NH⁷⁺ at a bond length of 3, 5gσ state: a lower bound for an excited state, by cutting at its nodes

An electron moves around two fixed nuclei on the z axis: A, of charge 7, at z = −1.5, and B, of charge 1, at z = 1.5. Its distances are a from A and b from B. In atomic units, without the constant Coulomb energy between A and B,
  H = −∇²/2 + V, with V = −7/a − 1/b.
Use the prolate spheroidal coordinates λ = (a + b)/3 and μ = (a − b)/3, and let p = λ² − μ², so that λ ≥ 1, −1 ≤ μ ≤ 1 and V = 4μ/p − 16λ/(3p). The eigenfunctions with angular momentum 0 about the axis can be taken to be a function of λ times a function of μ. E is the energy of the one with no nodes in λ and four nodes in μ, named here by its united-atom limit. Numerically, E ≈ −1.43555 (computed). The task is to prove E ≥ −1.437 without a basis set.

On functions of λ and μ, 4.5p(H + 1.437) acts as the sum of
  L = −(λ² − 1)∂²/∂λ² − 2λ∂/∂λ + 6.4665λ² − 24λ and
  M = −(1 − μ²)∂²/∂μ² + 2μ∂/∂μ + 18μ − 6.4665μ².
Let F be L's eigenvalue with no nodes, and G be M's with four nodes. If −1.437 is replaced by a higher energy, F + G falls, because p > 0, and it vanishes at E. So the claim is that F + G ≥ 0. Numerically F ≈ −18.7475 and G ≈ 18.7627, so the two lower bounds can afford to lose 0.0152 between them.

To bound an eigenvalue with n nodes, cut the range at any n points. Vanishing there is n conditions, so by the min–max principle the eigenvalue is at least the lowest of the pieces' own lowest eigenvalues, for functions that vanish at the cuts. Nothing is lost if the cuts are at the true nodes. By Barta's inequality, a piece's lowest eigenvalue is at least the infimum of w = Lφ/φ, or Mφ/φ, for any smooth φ that is positive inside it. Take φ to be exp(−S) times a factor that vanishes at the cuts, with separate coefficients in S on each piece. Each round works on one variable, and first tries moving its cuts, if any are free to move. If there are none, or that wins back too little of the loss, it adds a term instead. The terms to try are drawn at random from a short list, with some constants sized from the computed mean of λ. They are judged by the total over the pieces, since moving the cuts can share out a gain. Optimized values are only computed. The losses come from the printed numbers, as does the final percentage, which is rounded up.

λ needs no cut.
On λ ≥ 1, with φ = exp(−αλ),
  w = −α²(λ² − 1) + (2α − 24)λ + 6.4665λ².
The best choice is α ≈ 0.729, for which inf w ≈ −20.87.

First cut μ at the nodes of the united atom's spherical harmonic, μ = −0.86, −0.34, 0.34 and 0.86.
On −1 ≤ μ ≤ −0.86, with φ = (−0.86 − μ) exp(−αμ),
  w = −α²(1 − μ²) + (18 − 2α)μ − 6.4665μ² − 2α(1 − μ²)/(−0.86 − μ) − 2μ/(−0.86 − μ).
The best choice is α ≈ 3.25, for which inf w ≈ −3.7.
On −0.86 ≤ μ ≤ −0.34, with φ = (0.86 + μ)(−0.34 − μ) exp(−αμ),
  w = −α²(1 − μ²) + (18 − 2α)μ − 6.4665μ² − (−2 + 2.4μ + 6μ²)/((0.86 + μ)(−0.34 − μ)) + 2α(1 − μ²)(−1.2 − 2μ)/((0.86 + μ)(−0.34 − μ)).
The best choice is α ≈ 2.21, for which inf w ≈ 5.3.
On −0.34 ≤ μ ≤ 0.34, with φ = (0.34 + μ)(0.34 − μ) exp(−αμ),
  w = −α²(1 − μ²) + (18 − 2α)μ − 6.4665μ² − (6μ² − 2)/((0.34 + μ)(0.34 − μ)) − 4αμ(1 − μ²)/((0.34 + μ)(0.34 − μ)).
The best choice is α ≈ 0.383, for which inf w ≈ 17.1.
On 0.34 ≤ μ ≤ 0.86, with φ = (0.86 − μ)(μ − 0.34) exp(−αμ),
  w = −α²(1 − μ²) + (18 − 2α)μ − 6.4665μ² − (−2 − 2.4μ + 6μ²)/((0.86 − μ)(μ − 0.34)) + 2α(1 − μ²)(1.2 − 2μ)/((0.86 − μ)(μ − 0.34)).
The best choice is α ≈ −1.41, for which inf w ≈ 27.8.
On 0.86 ≤ μ ≤ 1, with φ = (μ − 0.86) exp(−αμ),
  w = −α²(1 − μ²) + (18 − 2α)μ − 6.4665μ² + 2α(1 − μ²)/(μ − 0.86) + 2μ/(μ − 0.86).
The best choice is α ≈ −2.71, for which inf w ≈ 30.9.

Round 1. The bounds lose 2.1 on F and 22 on G, so work on G. The lowest piece is −1 ≤ μ ≤ −0.86. A piece's level rises as it shrinks, so adjust the cuts numerically, towards equal bounds. Rounded, the new cuts are at μ = −0.9324, −0.639, −0.123 and 0.6222, and inf w on the pieces is 17.59, 17.61, 17.61, 17.60 and 17.61.

Round 2. The bounds lose 2.1 on F and 1.2 on G, so work on F. The best S is about 0.7λ, for which w is −16.1, −18.8, −20.8, −13.5 and 57.0 at λ = 1, 1.3, 1.8, 3 and 5.5. Try another term in S:
  term | inf w
  λ³ | not tried, as it would send w to −∞ for large λ
  ln(λ) | −18.7646
  1/λ | −19.2117
  ln(1 + λ) | −19.3752
Keep ln(λ), so that S = αλ + β ln(λ).

Round 3. The bounds lose 0.017 on F and 1.2 on G, so work on G. An attempt to move the cuts gains little. The piece whose bound is furthest below its own computed level is −0.639 ≤ μ ≤ −0.123, where the best S is about 1.1μ, for which w is 81.3, 21.2, 17.7, 22.2 and 60.6 at μ = −0.61, −0.5, −0.38, −0.27 and −0.16. Try another term in S:
  term | inf w on each piece
  ln(1 + μ²) | 17.77, 18.23, 19.77, 19.05, 17.73
  μ⁶ | 17.91, 18.08, 19.49, 17.66, 17.74
  1/(2 − μ) | 17.93, 18.38, 20.00, 18.25, 17.75
  μ² | 17.92, 18.33, 20.56, 18.63, 17.79
Keep μ², which has the highest total, so that S = αμ + βμ².

Round 4. The bounds lose 0.017 on F and 0.97 on G, so work on G. The lowest piece is 0.6222 ≤ μ ≤ 1. A piece's level rises as it shrinks, so adjust the cuts numerically, towards equal bounds. Rounded, the new cuts are at μ = −0.9332, −0.6415, −0.1032 and 0.6484, and inf w on the pieces is 18.43, 18.37, 18.41, 18.41 and 18.41.

Round 5. The bounds lose 0.017 on F and 0.39 on G, so work on G. An attempt to move the cuts gains little. The piece whose bound is furthest below its own computed level is −0.6415 ≤ μ ≤ −0.1032, where the best S is about 2.288μ + 1.58μ², for which w is 44.77, 19.08, 18.68, 19.50 and 19.80 at μ = −0.61, −0.5, −0.37, −0.25 and −0.15. Try another term in S:
  term | inf w on each piece
  μ⁶ | 18.45, 18.51, 19.41, 18.76, 18.44
  ln(2 − μ) | 18.45, 18.52, 19.13, 18.93, 18.44
  1/(2 + μ) | 18.45, 18.51, 19.26, 19.02, 18.44
  μ⁴ | 18.45, 18.52, 19.27, 18.88, 18.44
Keep 1/(2 + μ), which has the highest total, so that S = αμ + βμ² + γ/(2 + μ).

Round 6. The bounds lose 0.017 on F and 0.32 on G, so work on G. The lowest piece is 0.6484 ≤ μ ≤ 1. A piece's level rises as it shrinks, so adjust the cuts numerically, towards equal bounds. Rounded, the new cuts are at μ = −0.93362, −0.64365, −0.1002 and 0.6593, and inf w on the pieces is 18.722, 18.725, 18.724, 18.724 and 18.724.

Round 7. The bounds lose 0.017 on F and 0.041 on G, so work on G. An attempt to move the cuts gains little. The piece whose bound is furthest below its own computed level is −0.64365 ≤ μ ≤ −0.1002, where the best S is about 4.9551μ − 0.88μ² + 12/(2 + μ), for which w is 27.977, 18.725, 18.821, 18.752 and 22.497 at μ = −0.62, −0.5, −0.37, −0.25 and −0.14. Try another term in S:
  term | inf w on each piece
  μ³ | 18.724, 18.742, 18.858, 18.747, 18.725
  1/(2 − μ) | 18.724, 18.743, 18.840, 18.741, 18.725
  μ⁶ | 18.723, 18.740, 18.885, 18.735, 18.725
  ln(1 + μ²) | 18.724, 18.743, 18.885, 18.755, 18.725
  μ⁴ | 18.724, 18.740, 18.739, 18.744, 18.725
Keep ln(1 + μ²), which has the highest total, so that S = αμ + βμ² + γ/(2 + μ) + δ ln(1 + μ²).

Round 8. The bounds lose 0.017 on F and 0.039 on G, so work on G. The lowest piece is −1 ≤ μ ≤ −0.93362. A piece's level rises as it shrinks, so adjust the cuts numerically, towards equal bounds. Rounded, the new cuts are at μ = −0.93367, −0.64386, −0.09899 and 0.66054, and inf w on the pieces is 18.7561, 18.7592, 18.7582, 18.7579 and 18.7582.

Round 9. The bounds lose 0.017 on F and 0.0066 on G, so work on F. The best S is about 2.4039λ − 2.974 ln(λ), for which w is −18.674, −18.765, −18.752, −18.645 and −14.557 at λ = 1, 1.3, 1.8, 3 and 5.5. Try another term in S:
  term | inf w
  1/(1 + λ) | −18.7614
  λ³ | not tried, as it would send w to −∞ for large λ
  λ² | not tried, as it would send w to −∞ for large λ
  ln(1 + λ) | −18.7639
Keep 1/(1 + λ), so that S = αλ + β ln(λ) + γ/(1 + λ).

Round 10. The bounds lose 0.014 on F and 0.0066 on G, so work on F. The best S is about 2.49295λ − 3.71 ln(λ) − 2.5/(1 + λ), for which w is −18.718, −18.759, −18.754, −18.616 and −15.795 at λ = 1, 1.3, 1.8, 3 and 5.5. Try another term in S:
  term | inf w
  1/λ | −18.7573
  ln(1 + λ) | −18.7567
  ln(3 + λ) | −18.7573
Keep ln(1 + λ), so that S = αλ + β ln(λ) + γ/(1 + λ) + δ ln(1 + λ).

Round 11. The bounds lose 0.0092 on F and 0.0066 on G, so work on F. The best S is about 2.54292λ − 3.6063 ln(λ) − 2.6/(1 + λ) − 0.33 ln(1 + λ), for which w is −18.6903, −18.7567, −18.7509, −18.7058 and −17.7188 at λ = 1, 1.3, 1.8, 3 and 5.5. Try another term in S:
  term | inf w
  λ² | not tried, as it would send w to −∞ for large λ
  1/λ | −18.7480
  ln(3 + λ) | −18.7490
  1/(3 + λ) | −18.7494
Keep 1/λ, so that S = αλ + β ln(λ) + γ/(1 + λ) + δ ln(1 + λ) + η/λ.

The bounds are now about −18.7480 and 18.7561, whose sum is safely positive. So it is enough to prove F ≥ −18.752 and G ≥ 18.752. On each piece, try subsets of the terms, and keep the fewest that leave room for rounding. Round their coefficients one at a time, optimizing the rest again. With these rounded coefficients, each piece's inequality is one for a polynomial on an interval, and is proved by Bernstein subdivision:
  λ ≥ 1: φ = exp(−S) with S = 2.5376λ + 1.33/(1 + λ) − 3.7 ln(1 + λ) + 0.95/λ gives w ≥ −18.752
  −1 ≤ μ ≤ −0.93367: φ = (−0.93367 − μ) exp(−S) with S = 91.136μ + 4.6/(2 + μ) + 80 ln(1 + μ²) gives w ≥ 18.752
  −0.93367 ≤ μ ≤ −0.64386: φ = (0.93367 + μ)(−0.64386 − μ) exp(−S) with S = 9.712μ + 0.79/(2 + μ) + 5.2 ln(1 + μ²) gives w ≥ 18.752
  −0.64386 ≤ μ ≤ −0.09899: φ = (0.64386 + μ)(−0.09899 − μ) exp(−S) with S = 11.5632μ − 12.202μ² + 38/(2 + μ) + 8 ln(1 + μ²) gives w ≥ 18.752
  −0.09899 ≤ μ ≤ 0.66054: φ = (0.66054 − μ)(0.09899 + μ) exp(−S) with S = 5.042μ − 0.846μ² + 23.5/(2 + μ) − 0.5 ln(1 + μ²) gives w ≥ 18.752
  0.66054 ≤ μ ≤ 1: φ = (μ − 0.66054) exp(−S) with S = −3.986μ + 0.46μ² + 2.4 ln(1 + μ²) gives w ≥ 18.752
Hence F + G ≥ 0, and E ≥ −1.437, which is within 0.11% of the computed E.